Lehmann's bounds on two ¹Σ⁺ levels of LiH₂³⁺ (line, R = 1.25 bohr)

Two electrons move in the continuum around fixed nuclei: Li, H(1) and H(2) lie on a line in that order, with spacing R, where R = 1.25. In atomic units Ĥ = h₁ + h₂ + 1/r₁₂, with h = −∇²/2 − 3/r_Li − 1/r_H(1) − 1/r_H(2). Energies omit the nuclear repulsion, 1/1.25 + 3/1.25 + 3/2.5 = 4.4. The point group is C∞v, of whose rotations about the z axis only multiples of 45° are used to sort the states. In the sector ¹Σ⁺ (totally symmetric), the levels are E₀ ≤ E₁ ≤ …, with each multiplet counted once. Enclose the lowest few together.

Energy bounds are rounded outwards (lower ones and ρ down, upper ones up), and certified gaps are rounded up. The height above E₀ and its percentage come from the printed bounds.

The states of h below −0.62 are counted by the eigenvalues above 1 of its Birman–Schwinger kernel. Expanding that in 1950 Sturmians, with a bound on the rest, shows that eigenvalue number 30 is at most 0.976, so there are only 29: 9×σ + 6×π + 3×δ + φ. Gaussian orbitals |i⟩ approximate those, and 4×σ + 2×π more allow for correlation. Bounds on their residuals prove h ≥ Σ eᵢ|i⟩⟨i| − 0.62(1 − P), where P projects on all 37. These are the main ones used below, with their radius about the centre of charge, their mean inverse distance from each kind of centre (which shows where they sit) and their e:

orbital | √⟨r²⟩ | ⟨1/r_Li⟩ | ⟨1/r_H(1)⟩ | ⟨1/r_H(2)⟩ | e
1σ | 0.911 | 2.97 | 0.84 | 0.41 | −5.723
2σ | 1.24 | 0.84 | 1.45 | 0.86 | −3.018
3σ | 2.08 | 0.70 | 0.67 | 0.71 | −1.915
4σ | 2.1 | 0.74 | 0.58 | 0.73 | −1.812
5σ | 2.8 | 0.47 | 0.58 | 0.42 | −1.325
6σ | 4.1 | 0.38 | 0.32 | 0.26 | −0.967
7σ | 4.1 | 0.34 | 0.35 | 0.41 | −0.906

Without repulsion a configuration has its bare energy, the sum of its e. A state with an electron outside P is only known to lie above −5.723 − 0.62 = −6.343, a ceiling on every bound from these orbitals. Bazley's projection restores part of the repulsion: by Cauchy–Schwarz, 1/r₁₂ is at least the operator that is (Q r₁₂ Q)⁻¹ on a set Q of configurations and 0 elsewhere, so that replacement lowers every level.

Alone in Q, a configuration is lifted by 1/⟨r₁₂⟩, which is less than its true ⟨1/r₁₂⟩, while the others stay at their bare energies. The lowest few are:

sector | configuration | bare | ⟨r₁₂⟩ | bare + 1/⟨r₁₂⟩ | ⟨1/r₁₂⟩
¹Σ⁺ | (1σ)² | −5.723 − 5.723 = −11.446 | 0.7375 | −10.09 | 1.86
¹Σ⁺ | 1σ 2σ | −5.723 − 3.018 = −8.741 | 1.589 | −8.11 | 0.853
¹Σ⁺ | 1σ 3σ | −5.723 − 1.915 = −7.638 | 1.996 | −7.14 | 0.723
¹Σ⁺ | 1σ 4σ | −5.723 − 1.812 = −7.535 | 2.135 | −7.07 | 0.681
¹Σ⁺ | 1σ 5σ | −5.723 − 1.325 = −7.048 | 2.696 | −6.68 | 0.467
¹Σ⁺ | 1σ 6σ | −5.723 − 0.967 = −6.690 | 3.689 | −6.42 | 0.378
¹Σ⁺ | 1σ 7σ | −5.723 − 0.906 = −6.629 | 4.242 | −6.39 | 0.329

That projection supplies a ρ ≤ Eₙ. Take the lowest n Ritz functions ψ of K correlated Gaussians, with upper bounds λ and residuals r = (Ĥ − λ)ψ. If their matrix of (Ĥ − x)(Ĥ − ρ) has k negative eigenvalues, then at least k levels lie between x and ρ, so Eₙ₋ₖ > x. That is Lehmann's bound. Even with half its kinetic energy, h is certified to stay above −11. So with T the electrons' kinetic energy and any s > 0, Ĥ + c ≥ (T + s)/2 for c = 22 + s/2. Dividing the product by Ĥ + c gives a weighted bound, in which (ρ + c)μ takes the place of ‖r‖² when x is near λ, for a certified μ ≥ 2⟨r|(T + s)⁻¹|r⟩. For comparison, "one by one" estimates the gap from applying that to single functions from the top down, each taking as its ρ the better of the result for the level above and Bazley's bound on it.

¹Σ⁺ has 13·14/2 (σ⊗σ) + 8·9/2 (π⊗π) + 3·4/2 (δ⊗δ) + 1·2/2 (φ⊗φ) = 134 configurations. With Q made from the lowest orbitals:

orbitals | size of Q | E₀ ≥ | E₁ ≥ | E₂ ≥
1 | 1 | −10.090 | −8.741 | −7.638
2 | 3 | −10.069 | −8.085 | −7.638
4 | 4 | −10.065 | −8.084 | −7.638
5 | 7 | −10.059 | −8.066 | −7.535
8 | 13 | −10.029 | −8.052 | −7.098
13 | 22 | −10.025 | −8.048 | −7.097
18 | 47 | −10.015 | −8.043 | −7.077
29 | 73 | −10.013 | −8.041 | −7.077
32 | 106 | −9.954 | −8.022 | −7.035
37 | 134 | −9.882 | −8.003 | −7.030

Take n = 2, ρ = −7.03, s = 5 and c = 24.5. In brackets is each Ritz value's gap to its weighted lower bound, with both rounded outwards:

K | λ₀ | λ₁ | seconds
8 | −9.697 (0.833) | −7.864 (2.489) | 0.2
16 | −9.735 (0.163) | −7.940 (0.903) | 0.3
32 | −9.744 (0.037) | −7.965 (0.203) | 0.7
64 | −9.7463 (0.0046) | −7.970 (0.025) | 1.9
128 | −9.74663 (0.00041) | −7.9705 (0.0023) | 6.9
256 | −9.746651 (0.000039) | −7.97061 (0.00026) | 26

At K = 256, the certified gaps compare with the estimates from the matrix's diagonal alone:

level | ‖r‖²/(ρ − λ) | unweighted gap | μ(ρ + c)/(ρ − λ) | weighted gap | one by one
E₀ | 0.398/2.716651 ≈ 0.15 | 0.15 | 5.88×10⁻⁶·17.47/2.716651 ≈ 3.8×10⁻⁵ | 0.000039 | 5.5×10⁻⁵
E₁ | 0.471/0.94061 ≈ 0.50 | 0.51 | 1.33×10⁻⁵·17.47/0.94061 ≈ 0.00025 | 0.00026 | 0.00025

level | leading configurations (uncertified) | best enclosure | height above E₀
E₀ | (1σ)² 96% | [−9.746690, −9.746651] | —
E₁ | 1σ 2σ 90% | [−7.97087, −7.97061] | [1.775781, 1.776080] (±0.0084%)